Exactly solvable pieces for the SU(6) Heisenberg model on the tetragonal lattice, J = (1, 2/3)

SU(6) spins, each with six colours, sit on the infinite tetragonal lattice (square layers in a simple stack). Its 3D cell has one site (A), and A(1,0,0) is A shifted by (1,0,0) cells. Each cell's three bonds form two symmetry classes:
class 1, J₁ = 1: A–A(1,0,0), A–A(0,1,0) (in a layer, making sheets)
class 2, J₂ = 2/3: A–A(0,0,1) (between layers, making chains)
H = Σ J Pᵢⱼ counts each bond once, and Pᵢⱼ swaps two sites' colours. Bound the ground-state energy per site, e.

Decimal bounds are rounded outwards (lower ones down, upper ones up). Gaps and percentages come from the printed numbers.

Let pₖ be the mean of ⟨P⟩ over class k. The classes have 2 and 1 bonds per site, so e = 2p₁ + (2/3)p₂. An operator inequality on a small piece, averaged over its symmetry copies, constrains p₁ and p₂ in any state. Minimizing e under such constraints gives a lower bound. A piece's sites are numbered as listed. The sum C of all swaps within a set equals Σ (column − row) over the boxes of its Young diagram, which has at most six rows, and subsets' diagrams combine by the Littlewood–Richardson rule. Diagrams are given by row lengths, in the order of the C terms.

Single bonds allow −1 ≤ p₁, p₂ ≤ 1, so e ≥ −8/3, with the optimum p = (−1, −1).

Stars.
(a) On the six-arm star {A, A(1,0,0), A(−1,0,0), A(0,1,0), A(0,−1,0), A(0,0,1), A(0,0,−1)}, P₁₂+P₁₃+P₁₄+P₁₅+P₁₆+P₁₇ = C(1…7) − C(2…7) has minimum −5, at [2,1⁵] [2,1⁴] (C = −14, −9), and next −4, for example at [2,2,1³] [2,2,1,1] (C = −9, −5). Its bonds 1–2, 1–3, 1–4, 1–5 (class 1) and 1–6, 1–7 (class 2) give 4p₁ + 2p₂ ≥ −5, which the last optimum's −6 violates.
By p₁ ≥ −1 and (a), e = (2/3)p₁ + (1/3)(4p₁ + 2p₂) ≥ −2/3 − 5/3 = −7/3, now at p = (−1, −1/2).

Complete multipartite pieces gain nothing, as p = (−1, −1/2) still satisfies both inequalities kept for these pieces: 4p₁ ≥ −4, from equal weights on the square {A, A(1,1,0), A(1,0,0), A(0,1,0)} (opposite corners first); and 2p₁ + 2p₂ ≥ −4, from equal weights on the square {A, A(1,0,1), A(1,0,0), A(0,0,1)} (opposite corners first).

Trial states give upper bounds.
A group of n sites, antisymmetrized in n colours, has P = −1 inside. Between groups of n and m sites with s colours in common, ⟨P⟩ = s/(nm).
Colour {A, A(1,0,0), A(0,1,0), A(1,1,0)} with 1,2,3,4, {A(0,0,1), A(−1,0,1), A(0,−1,1), A(−1,−1,1)} with 2,4,5,6 and {A(0,0,2), A(−1,0,2), A(0,1,2), A(−1,1,2)} with 1,3,5,6, and repeat by (2,−1,−1), (1,2,0) and (1,0,2). Then p₁ = (12 × (−1) + 9 × 1/8 + 3 × 1/4)/24 = −27/64 and p₂ = 1/8, so e ≤ −73/96 < −0.7604.
Colour {A, A(1,0,0), A(0,1,0), A(0,−1,0), A(1,1,0), A(1,−1,0)} with 1,2,3,4,5,6, and repeat by (1,2,−1), (1,0,1) and (1,−1,−1). Then p₁ = (7 × (−1) + 5 × 1/6)/12 = −37/72 and p₂ = 1/6, so e ≤ −11/12 < −0.9166.
Random colours have e = 4/9, and the second state gains 49/36 on that.

Each row keeps the pieces above it, except in the last column. Gaps run from the exact fractions above to the −11/12 of the second state, relative to that gain.
pieces added | inequalities kept for these pieces (the strongest for each left side) | e ≥ | gap | e ≥ from these and single bonds
single bonds | 4 | −2.6667 | 129% | −2.6667
stars | 6 | −2.3334 | 104% | −2.3334
complete multipartite pieces | 2 | −2.3334 | 104% | −2.6667
Of the inequalities kept in all rows together, five aren't printed above, as no bound in the table needs them.

So −2.3334 ≤ e ≤ −0.9166. The second state leaves slack 35/72 in p₁ ≥ −1 and 59/18 in (a). Multiplied by 2/3 and 1/3, that is 23% and 77% of the gap of 17/12. With e ≤ −11/12, single bonds and the lettered inequalities force p₁ ≤ −0.125. Separable pairs have p₁ ≥ 0, so there are entangled bonds in class 1.

Varying J₂ alone needs no new inequality. The bound is then a broken line:
J₂ | optimal p | e ≥
0 to 1 | (−1, −1/2) | −2 − (1/2)J₂
1 to 2 | (−3/4, −1) | −3/2 − J₂